A ladder of bounds on the lowest ¹Σ⁺, ³Σ⁺ and ³Π levels of Li₂H⁵⁺ (line, R = 0.6 bohr)

Two electrons move in the continuum around fixed nuclei: Li(1), Li(2) and H lie on a line in that order, with spacing R, where R = 0.6. In atomic units Ĥ = h₁ + h₂ + 1/r₁₂, with h = −∇²/2 − 3/r_Li(1) − 3/r_Li(2) − 1/r_H. Energies omit the nuclear repulsion, 3/0.6 + 9/0.6 + 3/1.2 = 22.5. The point group is C∞v, of whose rotations about the z axis only multiples of 45° are used to sort the states. In each of the sectors ¹Σ⁺ (totally symmetric), ³Σ⁺ and ³Π (transforming like x), the levels are E₀ ≤ E₁ ≤ …, with each multiplet counted once. Enclose E₀.

Bounds are rounded outwards (lower ones and ρ down, upper ones up). Percentage gaps come from the printed numbers.

The simplest bound unites the centres. With the hydrogen-like g_A = −∇²/2 − 7/r_A, h = (3/7)g_Li(1) + (3/7)g_Li(2) + (1/7)g_H, so dropping the repulsion and filling each g's shells gives at least −49 for singlets (1s²) and −30.625 for triplets (1s 2s). The states of h below −1.97 are counted by the eigenvalues above 1 of its Birman–Schwinger kernel. Expanding that in 1518 Sturmians, with a bound on the rest, shows that eigenvalue number 15 is at most 0.935, so there are only 14: 6×σ + 3×π + δ. Gaussian orbitals |i⟩ approximate those, and 3×σ + 2×π more, marked °, allow for correlation. Bounds on their residuals prove h ≥ Σ eᵢ|i⟩⟨i| − 1.97(1 − P), where P projects on all 21. These are the main ones used below, with their radius about the centre of charge, their mean inverse distance from each kind of centre (which shows where they sit) and their e:

orbital | √⟨r²⟩ | ⟨1/r_Li(1)⟩ | ⟨1/r_Li(2)⟩ | ⟨1/r_H⟩ | e
1σ | 0.495 | 2.51 | 2.90 | 1.27 | −11.616
2σ | 0.730 | 2.30 | 2.03 | 1.49 | −7.273
1π | 0.996 | 1.20 | 1.28 | 0.94 | −4.843
3σ | 1.31 | 0.95 | 1.25 | 1.09 | −4.258
4σ | 1.5 | 1.03 | 0.90 | 1.06 | −3.184
5σ | 1.8 | 0.82 | 0.79 | 0.69 | −2.839
2π | 1.6 | 0.79 | 0.78 | 0.78 | −2.762
3π | 2.2 | 0.61 | 0.64 | 0.53 | −2.339
4π° | 1.3 | 1.50 | 1.35 | 1.03 | −0.863

¹Σ⁺ has 9·10/2 (σ⊗σ) + 5·6/2 (π⊗π) + 1·2/2 (δ⊗δ) = 61 configurations. ³Σ⁺ has 9·8/2 (σ⊗σ) + 5·4/2 (π⊗π) = 46 configurations. ³Π has 9·5 (σ⊗π) + 5·1 (π⊗δ) = 50 configurations. Without repulsion a configuration has its bare energy, the sum of its e. A state with an electron outside P is only known to lie above −11.616 − 1.97 = −13.586, a ceiling on every bound from these orbitals. Bazley's projection restores part of the repulsion: by Cauchy–Schwarz, 1/r₁₂ is at least the operator that is (Q r₁₂ Q)⁻¹ on a set Q of configurations and 0 elsewhere, so that replacement lowers every level.

Alone in Q, a configuration is lifted by 1/⟨r₁₂⟩, which is less than its true ⟨1/r₁₂⟩, while the others stay at their bare energies. The lowest few are:

sector | configuration | bare | ⟨r₁₂⟩ | bare + 1/⟨r₁₂⟩ | ⟨1/r₁₂⟩
¹Σ⁺ | (1σ)² | −11.616 − 11.616 = −23.232 | 0.6303 | −21.65 | 2.09
¹Σ⁺ | 1σ 2σ | −11.616 − 7.273 = −18.889 | 0.6612 | −17.38 | 2.07
¹Σ⁺ | 1σ 3σ | −11.616 − 4.258 = −15.874 | 1.287 | −15.10 | 1.12
¹Σ⁺ | 1σ 4σ | −11.616 − 3.184 = −14.800 | 1.454 | −14.11 | 0.922
³Σ⁺ | 1σ 2σ | −11.616 − 7.273 = −18.889 | 0.9371 | −17.82 | 1.24
³Σ⁺ | 1σ 3σ | −11.616 − 4.258 = −15.874 | 1.321 | −15.12 | 0.885
³Σ⁺ | 1σ 4σ | −11.616 − 3.184 = −14.800 | 1.465 | −14.12 | 0.825
³Σ⁺ | 1σ 5σ | −11.616 − 2.839 = −14.455 | 1.699 | −13.87 | 0.711
³Π | 1σ 1π | −11.616 − 4.843 = −16.459 | 1.081 | −15.53 | 1.09
³Π | 1σ 2π | −11.616 − 2.762 = −14.378 | 1.562 | −13.74 | 0.758
³Π | 1σ 3π | −11.616 − 2.339 = −13.955 | 2.143 | −13.49 | 0.583
³Π | 1σ 4π° | −11.616 − 0.863 = −12.479 | 1.164 | −11.62 | 1.20

With Q made of all configurations of the lowest orbitals (15 s in all), each sector's first two levels are bounded as follows:

orbitals | size of Q in ¹Σ⁺ | E₀ ≥ | E₁ ≥ | size of Q in ³Σ⁺ | E₀ ≥ | E₁ ≥ | size of Q in ³Π | E₀ ≥ | E₁ ≥
1 | 1 | −21.646 | −18.889 | 0 | −18.889 | −15.874 | 0 | −16.459 | −14.378
2 | 3 | −21.600 | −17.377 | 1 | −17.822 | −15.874 | 0 | −16.459 | −14.378
4 | 4 | −21.586 | −17.377 | 1 | −17.822 | −15.874 | 2 | −15.535 | −14.378
5 | 7 | −21.539 | −17.373 | 3 | −17.794 | −15.115 | 3 | −15.523 | −14.378
7 | 16 | −21.529 | −17.308 | 10 | −17.775 | −15.106 | 5 | −15.522 | −14.378
14 | 28 | −21.513 | −17.302 | 18 | −17.768 | −15.084 | 21 | −15.487 | −13.733
17 | 39 | −21.501 | −17.234 | 27 | −17.755 | −15.081 | 32 | −15.481 | −13.691
21 | 61 | −21.374 | −17.124 | 46 | −17.704 | −15.034 | 50 | −15.435 | −13.688

For a normalized ψ of K symmetrized correlated Gaussians, λ = ⟨Ĥ⟩ is an upper bound and r = (Ĥ − λ)ψ is the residual. If λ < ρ ≤ E₁, then (Ĥ − E₀)(Ĥ − ρ) ≥ 0, which gives Temple's E₀ ≥ λ − ‖r‖²/(ρ − λ). Even with half its kinetic energy, h is certified to stay above −16.7. So with T the electrons' kinetic energy and any s > 0, Ĥ + c ≥ (T + s)/2 for c = 33.4 + s/2. Dividing the product by Ĥ + c discounts the residual's short wavelengths, and gives the weighted bound E₀ ≥ λ − μ(ρ + c)/(ρ − λ) for a certified μ ≥ 2⟨r|(T + s)⁻¹|r⟩. Both norms are rounded up far enough to cover the rounding of λ.

¹Σ⁺ has ρ = −17.124, s = 5 and c = 35.9:

K | λ | ‖r‖² | μ | Temple's bound | weighted bound | seconds
4 | −21.006 | 55.7 | 0.503 | −35.4 | −23.439 | 0.3
8 | −21.172 | 32.5 | 0.154 | −29.21 | −21.887 | 0.6
16 | −21.228 | 23.2 | 0.0404 | −26.89 | −21.413 | 1.2
32 | −21.2417 | 9.51 | 0.00698 | −23.56 | −21.2736 | 2.2
64 | −21.24395 | 3.65 | 0.000802 | −22.130 | −21.24761 | 5.0
128 | −21.244221 | 1.51 | 6.11×10⁻⁵ | −21.611 | −21.244500 | 15
256 | −21.2442393 | 0.563 | 6.00×10⁻⁶ | −21.381 | −21.2442667 | 51

In the last row ρ − λ = 4.1202393, so the weighted bound subtracts 6.00×10⁻⁶·18.776/4.1202393 ≤ 0.0000274.

³Σ⁺ has ρ = −15.034, s = 10 and c = 38.4:

K | λ | ‖r‖² | μ | Temple's bound | weighted bound | seconds
4 | −17.329 | 55.9 | 0.596 | −41.7 | −23.398 | 0.2
8 | −17.548 | 38.1 | 0.235 | −32.8 | −19.733 | 0.4
16 | −17.652 | 21.9 | 0.0543 | −26.02 | −18.137 | 1
32 | −17.6738 | 11.2 | 0.00934 | −21.92 | −17.7565 | 1.9
64 | −17.6773 | 5.41 | 0.00126 | −19.73 | −17.6885 | 5.2
128 | −17.677818 | 2.03 | 0.000103 | −18.446 | −17.678729 | 13
256 | −17.6778531 | 0.721 | 1.06×10⁻⁵ | −17.951 | −17.6779468 | 47

In the last row ρ − λ = 2.6438531, so the weighted bound subtracts 1.06×10⁻⁵·23.366/2.6438531 ≤ 0.0000937.

³Π has ρ = −13.688, s = 10 and c = 38.4 (its Gaussians also reach ³Φ, which Bazley's bound puts above −13.586):

K | λ | ‖r‖² | μ | Temple's bound | weighted bound | seconds
4 | −15.215 | 32.8 | 0.357 | −36.7 | −20.993 | 0.3
8 | −15.360 | 21.2 | 0.0906 | −28.1 | −16.700 | 0.7
16 | −15.398 | 11.1 | 0.0207 | −21.89 | −15.698 | 1.6
32 | −15.4080 | 6.16 | 0.00421 | −18.99 | −15.4685 | 3.4
64 | −15.4095 | 3.04 | 0.000770 | −17.18 | −15.4206 | 8.2
128 | −15.40976 | 1.11 | 0.000149 | −16.055 | −15.41190 | 22
256 | −15.409808 | 0.624 | 3.88×10⁻⁵ | −15.773 | −15.410365 | 78

In the last row ρ − λ = 1.721808, so the weighted bound subtracts 3.88×10⁻⁵·24.712/1.721808 ≤ 0.000557.

Here are the lower bounds together. In brackets is each one's gap to the best upper bound, relative to the ionization energy (the ion's ground energy, from a separate trial function, less this level's upper bound: −11.615 + 21.244 = 9.629 for ¹Σ⁺, −11.615 + 17.677 = 6.062 for ³Σ⁺, −11.615 + 15.409 = 3.794 for ³Π).

method | ¹Σ⁺ | ³Σ⁺ | ³Π
united centres | −49 (288%) | −30.625 (214%) | −30.625 (401%)
bare | −23.232 (21%) | −18.889 (20%) | −16.459 (28%)
Bazley, one configuration | −21.646 (4.2%) | −17.822 (2.4%) | −15.535 (3.3%)
Bazley, 21 orbitals | −21.374 (1.3%) | −17.704 (0.43%) | −15.435 (0.66%)
Temple | −21.381 (1.4%) | −17.951 (4.5%) | −15.773 (9.6%)
weighted | −21.2442667 (0.00028%) | −17.6779468 (0.0015%) | −15.410365 (0.015%)
E₀ ∈ | [−21.2442667, −21.2442393] | [−17.6779468, −17.6778531] | [−15.410365, −15.409808]

³Σ⁺ − ¹Σ⁺ is in [3.5662925, 3.5664136], and the first row whose bound on ³Σ⁺ proves that order is "bare". ³Π − ¹Σ⁺ is in [5.8338743, 5.8344587], and the first row whose bound on ³Π proves that order is "bare". Adding 22.5 for the centres puts ¹Σ⁺ above 1.255, at least 10.255 above separated ground-state Li²⁺ + Li²⁺ + H⁺ (−9/2 − 9/2 = −9). Adding 22.5 for the centres puts ³Σ⁺ above 4.822, at least 13.822 above separated ground-state Li²⁺ + Li²⁺ + H⁺. The lowest triplet is ³Σ⁺, as the same methods give ³Π ≥ −15.410365 and at least −13.586 in every other sector. The last trial functions have these means, which are not bounds (Σ runs over the electrons, and equivalent centres are averaged):

state | kinetic energy | r₁₂ | 1/r₁₂ | Σ1/r_Li(1) | Σ1/r_Li(2) | Σ1/r_H
¹Σ⁺ | 10.788 | 0.687 | 1.885 | 4.899 | 5.559 | 2.543
³Σ⁺ | 12.332 | 0.980 | 1.181 | 4.691 | 4.780 | 2.778
³Π | 8.707 | 1.17 | 1.008 | 3.604 | 4.047 | 2.174